A one-dimensional mixture of three Bose gases and one Fermi gas with contact repulsion

Spinless particles fill an infinite line, with ħ = 1, total density 1 and pair potentials λc δ(x − x′). We bound the ground-state energy per particle, E, at λ = 0.05, 0.2, 0.5 and 2.

Species | Density | Mass | c with A | c with B | c with C | c with D
A (boson) | 0.1 | 1 | 4 | 6 | 0 | 2
B (boson) | 0.7 | 1 | 6 | 6 | 1 | 2
C (boson) | 0.1 | 1 | 0 | 1 | 4 | 1
D (fermion) | 0.1 | 1 | 2 | 2 | 1 | –

Bounds on E and e(γ) are rounded outwards (lower ones down, upper ones up). Gaps come from the printed numbers.

A Lieb–Liniger gas of density n, inverse mass μ and coupling g has the energy density μn³e(γ)/2, with γ = g/(μn). Here e rises from γ at weak coupling to π²/3, and is enclosed from its integral equation, at the unrounded γ. The lowest state of any symmetry is bosonic, so this is a lower bound for any set of species that share μ and g. Split H into such pieces, where the μ's of those that hold a species add to at most its 1/mass, and the g's of those that hold a pair to at most its λc. The pieces' energies add to a lower bound. Like fermions never meet, so their coupling counts as ∞.

λ | Piece | n | μ | g | γ | e(γ) ≥ | Energy
0.05 | ABD | 0.9 | 0.35 | 0.1 | 0.317 | 0.2480 | 0.03164
0.05 | AB | 0.8 | 0.34 | 0.1 | 0.368 | 0.2817 | 0.02452
0.05 | BC | 0.8 | 0.17 | 0.05 | 0.368 | 0.2817 | 0.01226
0.05 | CD | 0.2 | 0.11 | 0.05 | 2.27 | 1.141 | 0.00050
0.05 | B | 0.7 | 0.14 | 0.05 | 0.510 | 0.3722 | 0.00894
0.05 | C | 0.1 | 0.72 | 0.1 | 1.39 | 0.8161 | 0.00029
0.05 | D | 0.1 | 0.54 | ∞ | ∞ | 3.289 | 0.00089
So E ≥ 0.0790. Unused coupling: AB 0.1.
0.2 | ABD | 0.9 | 0.38 | 0.4 | 1.17 | 0.7194 | 0.09964
0.2 | AB | 0.8 | 0.32 | 0.4 | 1.56 | 0.8874 | 0.07270
0.2 | BC | 0.8 | 0.16 | 0.2 | 1.56 | 0.8874 | 0.03635
0.2 | CD | 0.2 | 0.33 | 0.2 | 3.03 | 1.359 | 0.00179
0.2 | B | 0.7 | 0.14 | 0.2 | 2.04 | 1.064 | 0.02555
0.2 | C | 0.1 | 0.51 | 0.4 | 7.84 | 2.131 | 0.00054
0.2 | D | 0.1 | 0.29 | ∞ | ∞ | 3.289 | 0.00048
So E ≥ 0.2370. Unused coupling: AB 0.4.
0.5 | ABD | 0.9 | 0.39 | 1 | 2.85 | 1.311 | 0.1864
0.5 | AB | 0.8 | 0.33 | 1 | 3.79 | 1.539 | 0.1300
0.5 | BC | 0.8 | 0.16 | 0.5 | 3.91 | 1.564 | 0.0641
0.5 | CD | 0.2 | 0.61 | 0.5 | 4.10 | 1.604 | 0.0039
0.5 | B | 0.7 | 0.12 | 0.5 | 5.95 | 1.912 | 0.0393
0.5 | C | 0.1 | 0.23 | 1 | 43.5 | 3.007 | 0.0003
So E ≥ 0.424. Unused coupling: AB 1.
2 | ABD | 0.9 | 0.52 | 4 | 8.55 | 2.196 | 0.4162
2 | AB | 0.8 | 0.31 | 4 | 16.1 | 2.612 | 0.2073
2 | BC | 0.8 | 0.147 | 2 | 17.0 | 2.641 | 0.0994
2 | CD | 0.2 | 0.48 | 2 | 20.8 | 2.743 | 0.0053
2 | B | 0.7 | 0.023 | 2 | 124 | 3.186 | 0.0126
2 | C | 0.1 | 0.373 | 4 | 107 | 3.170 | 0.0006
So E ≥ 0.741. Unused coupling: AB 4.

From above, a group of species shares one Lieb–Liniger wavefunction, with μ averaged over its particles and g over its pairs. Groups that overlap are independent, and add the mean field λc n n′ for each two of their species. Separate domains divide the line; n is then the density inside one, and its energy is weighted by its share.

λ | Group | Domain (share) | n | μ | g | γ | e(γ) ≤ | Energy
0.05 | A | 1 (0.1) | 1 | 1 | 0.2 | 0.200 | 0.1647 | 0.00824
0.05 | B | 2 (0.9) | 7/9 | 1 | 0.3 | 0.386 | 0.2937 | 0.06218
0.05 | C | 2 (0.9) | 1/9 | 1 | 0.2 | 1.80 | 0.9788 | 0.00060
0.05 | D | 2 (0.9) | 1/9 | 1 | ∞ | ∞ | 3.290 | 0.00203
Mean field adds 0.01222, so E ≤ 0.0853.
0.2 | A | 1 (0.1) | 1 | 1 | 0.8 | 0.800 | 0.53715 | 0.02686
0.2 | B | 2 (0.9) | 7/9 | 1 | 1.2 | 1.54 | 0.87964 | 0.18624
0.2 | C | 2 (0.9) | 1/9 | 1 | 0.8 | 7.20 | 2.0647 | 0.00127
0.2 | D | 2 (0.9) | 1/9 | 1 | ∞ | ∞ | 3.2899 | 0.00203
Mean field adds 0.04889, so E ≤ 0.2653.
0.5 | A | 1 (0.14) | 5/7 | 1 | 2 | 2.80 | 1.299 | 0.0331
0.5 | C | 1 (0.14) | 5/7 | 1 | 2 | 2.80 | 1.299 | 0.0331
0.5 | B | 2 (0.86) | 35/43 | 1 | 3 | 3.69 | 1.518 | 0.3520
0.5 | D | 2 (0.86) | 5/43 | 1 | ∞ | ∞ | 3.290 | 0.0022
Mean field adds 0.0814, so E ≤ 0.502.
2 | A | 1 (0.13) | 10/13 | 1 | 8 | 10.4 | 2.339 | 0.0692
2 | C | 1 (0.13) | 10/13 | 1 | 8 | 10.4 | 2.339 | 0.0692
2 | B | 2 (0.75) | 14/15 | 1 | 12 | 12.9 | 2.479 | 0.7558
2 | D | 3 (0.12) | 5/6 | 1 | ∞ | ∞ | 3.290 | 0.1142
So E ≤ 1.009.

Method | λ = 0.05 | λ = 0.2 | λ = 0.5 | λ = 2
E ≥, pieces of one species (0.1 s per λ) | 0.0577 | 0.1661 | 0.285 | 0.458
E ≥, pieces of up to two species (0.1 s) | 0.0753 | 0.2245 | 0.398 | 0.666
E ≥, pieces of up to three species (0.1 s) | 0.0790 | 0.2370 | 0.424 | 0.741
E ≥, pieces of up to four species (0.1 s) | 0.0790 | 0.2370 | 0.424 | 0.741
E ≤, all independent | 0.0909 | 0.2982 | 0.616 | 1.779
E ≤, one group | 1.6450 | 1.6450 | 1.645 | 1.645
E ≤, all apart | 0.1469 | 0.3973 | 0.698 | 1.222
E ≤, best grouping | 0.0853 | 0.2653 | 0.502 | 1.009
best gap/upper bound | 7.4% | 11% | 16% | 27%